Three proposed lower bounds for 3 electrons (2 up, 1 down) in a 2D trap

In the 2D continuum and in oscillator units, 3 electrons (2 up, 1 down) have H = Σ (pᵢ² + rᵢ²)/2 + Σ 0.3/rᵢⱼ, with three pairs. E is the lowest energy.
Test these claims.
(a) Use 1/r ≥ 3/(2·1.9) − r²/(2·1.9³). Each electron's 2 partners reduce its spring constant by 0.6/1.9³, and the terms rᵢ·rⱼ average to zero, so E ≥ 4·√(1 − 0.6/1.9³) + 1.35/1.9.
(b) Keep 0.9 of the trap with the kinetic energy, which scales the energy without repulsion, 4, and 0.1 with the repulsion, for a classical minimum: E ≥ 4·√0.9 + 0.1^(1/3)·1.35/0.9^(1/3).
(c) The oscillator shells give at least 4, and by convexity the classical potential energy is at least 1.35/0.9^(1/3), so E ≥ 4 + 1.35/0.9^(1/3).

Final and intermediate bounds are rounded outwards (lower ones down, upper ones up) unless marked otherwise, with their coefficients rounded in the safe direction. Gaps come from the printed bounds.

1. A determinant. Fill the unit oscillator's orbitals, labelled by right and left circular quanta: (0,0) (1,0) for spin up; (0,0) for spin down. The pair distribution follows from the form factors ⟨a|e^(ik·r)|b⟩, quoted without e^(−x/2), where x = k²/2. Each mode contributes the Laguerre polynomial Lₙ(y) on the diagonal, and the squared modulus (m!/n!)y^(n−m)[Lₘ^(n−m)(y)]² between m < n quanta, with y = x/2. The squared form factors between different orbitals are x/2 for (0,0)(1,0).
The diagonal form factors sum to 3 − x/2, whose square is 9 − 3x + x²/4.
Exchange removes the sum of all squared moduli, 2 + x²/4 (spin up) and 1 (spin down).
Halving the rest, Σ⟨e^(ik·rᵢⱼ)⟩ = (3 − 3x/2)e^(−x). By Fourier transformation, xʲe^(−x) adds to ⟨rˢ⟩ the Gaussian's value times (−s/2)(1 − s/2)…(j − 1 − s/2).
In Σ⟨1/rᵢⱼ⟩ the powers of x count as 1, 1/2 times √(π/2), which gives (3 − 3/4)·√(π/2) ≤ 2.8200.
No particle can lose a quantum, so the centre of mass is in its ground state, and the relative motion has the oscillator energy 1 + 2 = 3, half of it kinetic.

2. The upper bound. Stretching only the relative coordinates by t gives ⟨H⟩ ≤ 1 + 3/(2t²) + 3t²/2 + 0.846/t. At t = 1.07, E ≤ 4.8182.

3. A bound that holds. 1/r is convex in r², so 1/r ≥ 3/(2d) − r²/(2d³) for any d > 0, which leaves a solvable oscillator. The sum of rᵢⱼ² is the particle number times the sum of squared distances from the centre of mass, so only the relative modes soften, to a frequency Ω. Here Ω² = 1 − 0.9/d³ and the constant is 1.35/d. Filling shells, the relative modes give at least 3Ω. At and near the optimized d:
d = 1.6: Ω = √(1 − 0.9/1.6³) ≥ 0.8833 and E ≥ 1 + 3·0.8833 + 1.35/1.6 ≥ 4.4936
d = 1.8: Ω = √(1 − 0.9/1.8³) ≥ 0.9196 and E ≥ 1 + 3·0.9196 + 1.35/1.8 = 4.5088
d = 2.3: Ω = √(1 − 0.9/2.3³) ≥ 0.9623 and E ≥ 1 + 3·0.9623 + 1.35/2.3 ≥ 4.4738

4. The claims.
(a) comes to about 4.5316, which the bounds here don't decide. The argument fails. Σ rᵢ·rⱼ over pairs can be as low as −Σ rᵢ²/2, which replaces 2 by 3 for the relative modes.
(b) comes to 4.4437 (rounded down), and is sound. The trap is at least Σ rᵢⱼ²/6, and each of the 3 terms 0.1r²/6 + 0.3/r is bounded by its own minimum.
(c) comes to 5.3982 (rounded down), and is false: the trial state lies at least 0.58 below it. Both numbers use the whole trap.

Result: 4.5088 ≤ E ≤ 4.8182. Relative to the trial energy's rise above the free level, 4.8182 − 4 = 0.8182, the gaps are 37.8% (tangent) and 45.8% (claim (b)).